Bounds on ground-state correlations in the Hubbard model with correlated hopping on the tetramerized chain at n = 3/4

Spin-½ electrons move on an infinite one-dimensional lattice with sites A, B, C and D in each cell. Each cell's bonds, with the far end's cell offset in brackets, are of three types:
  α (in tetramers): A–B, C–D, with t = 1, κ = −0.5
  β (in tetramers): B–C, with t = 1, κ = −0.5
  γ (between tetramers): D–A(1), with t = 0.5, κ = −0.25
Each site has two bonds.

  H = Σ_bonds [−t T_ij + κ(X_ij + X_ji)] + Σ_sites U d_i,

with T_ij = Σ_σ (c†_iσ c_jσ + h.c.), n_i = n_i↑ + n_i↓, d_i = n_i↑ n_i↓ and X_ij = Σ_σ (c†_iσ c_jσ + h.c.) n_i,−σ. Here U = 4. There are n = 3/4 electrons per site, or 3 per cell, and e is the ground-state energy per site. What can be proved about ⟨d(A0)⟩ and ⟨S(D0)·S(A1)⟩, with S_i the spin at i, and about other local means, in any ground state averaged over the translations and point symmetries of H? Sites are named by position, so B1 is site B of cell 1.

Bounds and proved ranges are rounded outwards (lower ends down, upper ends up). Percentages and ratios come from the printed numbers.

Averaging also over spin rotations changes none of the means bounded here. The state's expectation values (moments) have the given density, and obey four more kinds of constraint. Minimizing and maximizing a mean over all symmetric moments that do so is a semidefinite program, whose dual certifies the range.

Positivity: ⟨O†O⟩ ≥ 0 for every O on one bond, and for all linear combinations of the following. Operators are taken from windows: those of radius 0 to 4, counted in bonds, around the sites A0 B0 hold 2, 4, 6, 8 and 10 sites. The largest supplies c_i; b_i. That of radius 1 supplies S_i; {n_i, n_i²}; c_i c_i; c†_i c_j; c_i c_j; ñ_i c_j; S_i c_j; c†_i c_j c_j; S_i S_j; c†_i c_j c_k; S_i c_l; ñ_i c_l. Here a pair i, j is a bond; a triple i, j, k is any three connected sites; l is two bonds from i; ñ_i = n_i − 1; b_iσ = (2n_i,−σ − 1)c_iσ. Adjoints and all spin components are included. Positivity is also imposed for all O on the sites A0 B0 C0 and C0 D0 A1. These involve 786 moments and give e ≥ −1.0264.

Energy: a ground state lies below every trial state. Uncorrelated sites, filled at random so as to minimize just the on-site terms, have energy 0. A Hartree–Fock state in a doubled cell (local spins up to 0.21, hardly any net spin) gives e ≤ −0.8959. Matrix-product states of bond dimension 16, 40 and 100 give e ≤ −0.9977, −1.0017 and −1.0024. So the moments' energy is held below −1.0024.

Stationarity: ⟨[H, O]⟩ = 0 for every number-conserving O. A search among O of low degree gave 13 independent equations with no new moments, raising the bound to −1.0262. An example follows. We write S_ij = ½ c†_i σ c_j + h.c. (σ being the Pauli matrices) and R_kij = c†_k↑ c†_k↓ (c_i↓ c_j↑ + c_j↓ c_i↑) + h.c.
O = Σ_σ c†_iσ c_jσ − h.c., with i = B1, j = A1, gives after merging equivalent terms
  −2⟨n(A1)⟩ − 2⟨d(A1)⟩ + 2⟨n(B1)⟩ + 2⟨d(B1)⟩ − 4⟨X(A1,B1)⟩ + 4⟨X(B1,A1)⟩ − ⟨T(A1,C1)⟩ − 0.5⟨X(C1,A1)⟩ + 0.5⟨T(D0,B1)⟩ + 0.25⟨X(D0,B1)⟩ − 0.25⟨n(B1) T(A1,C1)⟩ + ⟨S(B1)·S(A1,C1)⟩ − 0.5⟨R(B1,A1,C1)⟩ + 0.125⟨n(A1) T(D0,B1)⟩ − 0.5⟨S(A1)·S(D0,B1)⟩ + 0.25⟨R(A1,D0,B1)⟩ = 0.
Without stationarity, the moments found at the lowest and highest ⟨d(A0)⟩ make it 0.79 and −0.89.

Stability: the state is a ground state of H − μN for some chemical potential μ, so ⟨O†[H − μN, O]⟩ ≥ 0. This is imposed for linear combinations of one-site operators from the window of radius 1. Since μ is unknown, they have to conserve N. For Hermitian O it is the sum rule ⟨[O, [H, O]]⟩ ≥ 0, and with Y_ij = Σ_σ (c†_iσ c_jσ + h.c.)(n_i,−σ − n_j,−σ)²:
  O = d(A1) gives 1.75⟨X(A1,B1)⟩ + 0.25⟨X(B1,A1)⟩ − 0.25⟨Y(A1,B1)⟩ + ⟨X(D0,A1)⟩ − 0.125⟨Y(D0,A1)⟩ ≥ 0;
  O = n(A1) gives ⟨T(A1,B1)⟩ + 0.5⟨X(A1,B1)⟩ + 0.5⟨X(B1,A1)⟩ + 0.5⟨T(D0,A1)⟩ + 0.5⟨X(D0,A1)⟩ ≥ 0.

The table has the proved ranges as constraints are added, and then as some are weakened again.
constraints | ⟨d(A0)⟩ | ⟨S(D0)·S(A1)⟩ | seconds
single bonds and energy | 0.0000 to 0.3103 | −0.675 to 0.200 | 0.1
positivity and energy | 0.0215 to 0.0987 | −0.281 to 0.022 | 3
+ stationarity | 0.0402 to 0.0732 | −0.247 to 0.007 | 3
+ stability | 0.0402 to 0.0732 | −0.247 to 0.007 | 3
all four, with the mean-field ceiling −0.8959 | 0.0208 to 0.1058 | −0.376 to 0.121 | 2
no energy ceiling | 0.0000 to 0.4583 | −0.634 to 0.229 | 2
no energy ceiling and no stability | 0.0000 to 0.5907 | −0.634 to 0.229 | 2
For ⟨d(A0)⟩, stationarity narrows the range by 57%. With no ceiling it is 14 times as wide, and there stability cuts 22% of the range. For ⟨S(D0)·S(A1)⟩, stationarity narrows the range by 16%. With no ceiling it is 3.4 times as wide.

With all constraints, and P_ij = c†_i↑ c†_i↓ c_j↓ c_j↑ + h.c., the proved ranges are these, beside uncertified values.
mean | bonds apart | proved range | best trial state | mean field
⟨n(A0)⟩ | 0 | 0.665 to 0.736 | 0.697 | 0.716
⟨n(B0)⟩ | 0 | 0.764 to 0.835 | 0.803 | 0.784
⟨d(A0)⟩ | 0 | 0.0402 to 0.0732 | 0.0568 | 0.0834
⟨d(B0)⟩ | 0 | 0.080 to 0.112 | 0.098 | 0.153
⟨T(D0,A1)⟩ | 1 | 0.583 to 0.994 | 0.777 | 0.669
⟨T(B0,C0)⟩ | 1 | 0.987 to 1.262 | 1.137 | 1.238
⟨T(A0,B0)⟩ | 1 | 1.084 to 1.262 | 1.189 | 1.228
⟨S(D0)·S(A1)⟩ | 1 | −0.247 to 0.007 | −0.104 | −0.087
⟨S(B0)·S(C0)⟩ | 1 | −0.263 to −0.118 | −0.189 | −0.140
⟨S(A0)·S(B0)⟩ | 1 | −0.258 to −0.160 | −0.216 | −0.142
⟨S(D0)·S(B1)⟩ | 2 | −0.116 to 0.060 | −0.010 | −0.002
⟨n(D0) n(A1)⟩ | 1 | 0.284 to 0.550 | 0.427 | 0.457
⟨n(A0) n(B0)⟩ | 1 | 0.377 to 0.486 | 0.426 | 0.355
⟨n(B0) n(C0)⟩ | 1 | 0.414 to 0.603 | 0.517 | 0.409
⟨n(D0) n(B1)⟩ | 2 | 0.441 to 0.642 | 0.543 | 0.551
⟨P(A0,B0)⟩ | 1 | 0.084 to 0.136 | 0.110 | 0.171

The sign of the spin correlation is antiferromagnetic for ⟨S(B0)·S(C0)⟩ and ⟨S(A0)·S(B0)⟩, and left open for ⟨S(D0)·S(A1)⟩ and ⟨S(D0)·S(B1)⟩. The ranges prove, for instance, ⟨n(B0)⟩ > ⟨n(A0)⟩, ⟨d(B0)⟩ > ⟨d(A0)⟩ and ⟨T(A0,B0)⟩ > ⟨T(D0,A1)⟩. They exclude the mean-field value of ⟨d(A0)⟩, ⟨d(B0)⟩, ⟨S(A0)·S(B0)⟩, ⟨n(A0) n(B0)⟩, ⟨n(B0) n(C0)⟩ and ⟨P(A0,B0)⟩. The energy itself is known to 2.4% of the 1.0024 gained over the uncorrelated sites: −1.0262 ≤ e ≤ −1.0024.